Overlapping pair projectors on a graph of six sites and eight bonds

Each site has d states, and Pᵢⱼ projects two sites on the pair state (i,j) = Σₖ|kk⟩/√d. Enclose the lowest eigenvalue E₀ of
  (a) H = −2P₁₂ − 3P₂₃ − 3P₂₄ − 2P₂₅ − 2P₃₄ − 2P₃₅ − 4P₄₅ − 2P₅₆, with d = 5
  (b) H = −P₁₂ − P₂₃ − P₂₄ − P₂₅ − 2P₃₄ − P₃₅ − P₄₅ − P₅₆, with d = 5
  (c) H = −4P₁₂ − 3P₂₃ − 3P₂₄ − 2P₂₅ − 4P₃₄ − 3P₃₅ − 3P₄₅ − 4P₅₆, with d = 3

Bounds, including intermediate ones, are rounded outwards (lower ones down, upper ones up). Percentages come from the rounded numbers as printed.

(a) Giving each term its own lowest eigenvalue, E₀ ≥ −20. Two projectors that share a site obey PP′P = P/d², so their ranges overlap by 1/d. Divide each bond's coupling into weights w for its two ends. Around one site, Σ wP is then at most the top eigenvalue of the Gram matrix with diagonal w and other entries √(ww′)/d. That matrix is diagonal plus rank one, so a number λ, no less than any w, is at least that eigenvalue if Σ w/(dλ − (d − 1)w) ≤ 1. Split −H into the left sides of
  2P₁₂ + (5/2)P₂₃ + 2P₂₄ + P₂₅ ≤ 3.2, as 2/8 + 2.5/6 + 2/8 + 1/12 = 1
  (1/2)P₂₃ + (1/2)P₃₄ + (1/2)P₃₅ ≤ 0.7, as 0.5/1.5 + 0.5/1.5 + 0.5/1.5 = 1
  P₂₄ + (3/2)P₃₄ + (3/2)P₄₅ ≤ 1.93, as 1/5.65 + 1.5/3.65 + 1.5/3.65 ≤ 0.9990
  P₂₅ + (3/2)P₃₅ + (5/2)P₄₅ + 2P₅₆ ≤ 3.06, as 1/11.3 + 1.5/9.3 + 2.5/5.3 + 2/7.3 ≤ 0.9955
So E₀ ≥ −8.89.

For an upper bound, take 4a + 2b + c with a = (1,6)(2,3)(4,5), b = (1,6)(2,4)(3,5), c = (1,6)(2,5)(3,4). Two such products, drawn together, form loops, and overlap by d^(loops − pairs). Pᵢⱼ multiplies that by 1 if i and j are an odd number of steps apart on a loop, by 1/d if an even number, and by 1/d² if on different loops. So
  ⟨a|H|a⟩ = −(7 + 13/25) = −188/25
  ⟨a|b⟩ = 1/5, ⟨a|H|b⟩ = −(1/5)(12 + 4/5 + 4/25) = −324/125
  ⟨a|c⟩ = 1/5, ⟨a|H|c⟩ = −(1/5)(11 + 5/5 + 4/25) = −304/125
  ⟨b|H|b⟩ = −(5 + 15/25) = −28/5
  ⟨b|c⟩ = 1/5, ⟨b|H|c⟩ = −(1/5)(9 + 7/5 + 4/25) = −264/125
  ⟨c|H|c⟩ = −(4 + 16/25) = −116/25
and ⟨H⟩ = [16·(−188/25) + 16·(−324/125) + 8·(−304/125) + 4·(−28/5) + 4·(−264/125) − 116/25]/[16 + 16·(1/5) + 8·(1/5) + 4 + 4·(1/5) + 1] ≤ −8.1479.

Hence −8.89 ≤ E₀ ≤ −8.1479, a gap of 10% of the trial energy's depth below the spectrum's mean (at −4/5).

(b) Term by term, E₀ ≥ −9. Split −H into the left sides of
  P₁₂ + (1/2)P₂₃ + (1/2)P₂₄ + (1/2)P₂₅ ≤ 1.14, as 1/1.7 + 0.5/3.7 + 0.5/3.7 + 0.5/3.7 ≤ 0.9937
  (1/2)P₂₃ + P₃₄ + (1/2)P₃₅ ≤ 1.09, as 0.5/3.45 + 1/1.45 + 0.5/3.45 ≤ 0.9796
  (1/2)P₂₄ + P₃₄ + (1/2)P₄₅ ≤ 1.09, as 0.5/3.45 + 1/1.45 + 0.5/3.45 ≤ 0.9796
  (1/2)P₂₅ + (1/2)P₃₅ + (1/2)P₄₅ + P₅₆ ≤ 1.14, as 0.5/3.7 + 0.5/3.7 + 0.5/3.7 + 1/1.7 ≤ 0.9937
So E₀ ≥ −4.46.

For an upper bound, take 4a + b with a = (1,2)(3,4)(5,6), b = (1,6)(2,5)(3,4). So
  ⟨a|H|a⟩ = −(4 + 5/25) = −21/5
  ⟨a|b⟩ = 1/5, ⟨a|H|b⟩ = −(1/5)(5 + 4/25) = −129/125
  ⟨b|H|b⟩ = −(3 + 6/25) = −81/25
and ⟨H⟩ = [16·(−21/5) + 8·(−129/125) − 81/25]/[16 + 8·(1/5) + 1] = −3279/775 ≤ −4.2309.

Hence −4.46 ≤ E₀ ≤ −4.2309, a gap of 5.9% of the trial energy's depth below the spectrum's mean (at −9/25).

(c) Term by term, E₀ ≥ −26. Split −H into the left sides of
  4P₁₂ + 2P₂₃ + 2P₂₄ + P₂₅ ≤ 5.04, as 4/7.12 + 2/11.12 + 2/11.12 + 1/13.12 ≤ 0.9978
  P₂₃ + 2P₃₄ + P₃₅ ≤ 2.42, as 1/5.26 + 2/3.26 + 1/5.26 ≤ 0.9938
  P₂₄ + 2P₃₄ + P₄₅ ≤ 2.42, as 1/5.26 + 2/3.26 + 1/5.26 ≤ 0.9938
  P₂₅ + 2P₃₅ + 2P₄₅ + 4P₅₆ ≤ 5.04, as 1/13.12 + 2/11.12 + 2/11.12 + 4/7.12 ≤ 0.9978
So E₀ ≥ −14.92.

For an upper bound, take 4a + b + c with a = (1,2)(3,4)(5,6), b = (1,2)(3,5)(4,6), c = (1,3)(2,4)(5,6). So
  ⟨a|H|a⟩ = −(12 + 14/9) = −122/9
  ⟨a|b⟩ = 1/3, ⟨a|H|b⟩ = −(1/3)(15 + 3/3 + 8/9) = −152/27
  ⟨a|c⟩ = 1/3, ⟨a|H|c⟩ = −(1/3)(15 + 3/3 + 8/9) = −152/27
  ⟨b|H|b⟩ = −(7 + 19/9) = −82/9
  ⟨b|c⟩ = 1/9, ⟨b|H|c⟩ = −(1/9)(20 + 6/3) = −22/9
  ⟨c|H|c⟩ = −(7 + 19/9) = −82/9
and ⟨H⟩ = [16·(−122/9) + 8·(−152/27) + 8·(−152/27) − 82/9 + 2·(−22/9) − 82/9]/[16 + 8·(1/3) + 8·(1/3) + 1 + 2·(1/9) + 1] = −2228/159 ≤ −14.0125.

Hence −14.92 ≤ E₀ ≤ −14.0125, a gap of 8.2% of the trial energy's depth below the spectrum's mean (at −26/9). Numerically (uncertified) E₀ ≈ −14.5022, so the upper bound has 54% of the slack.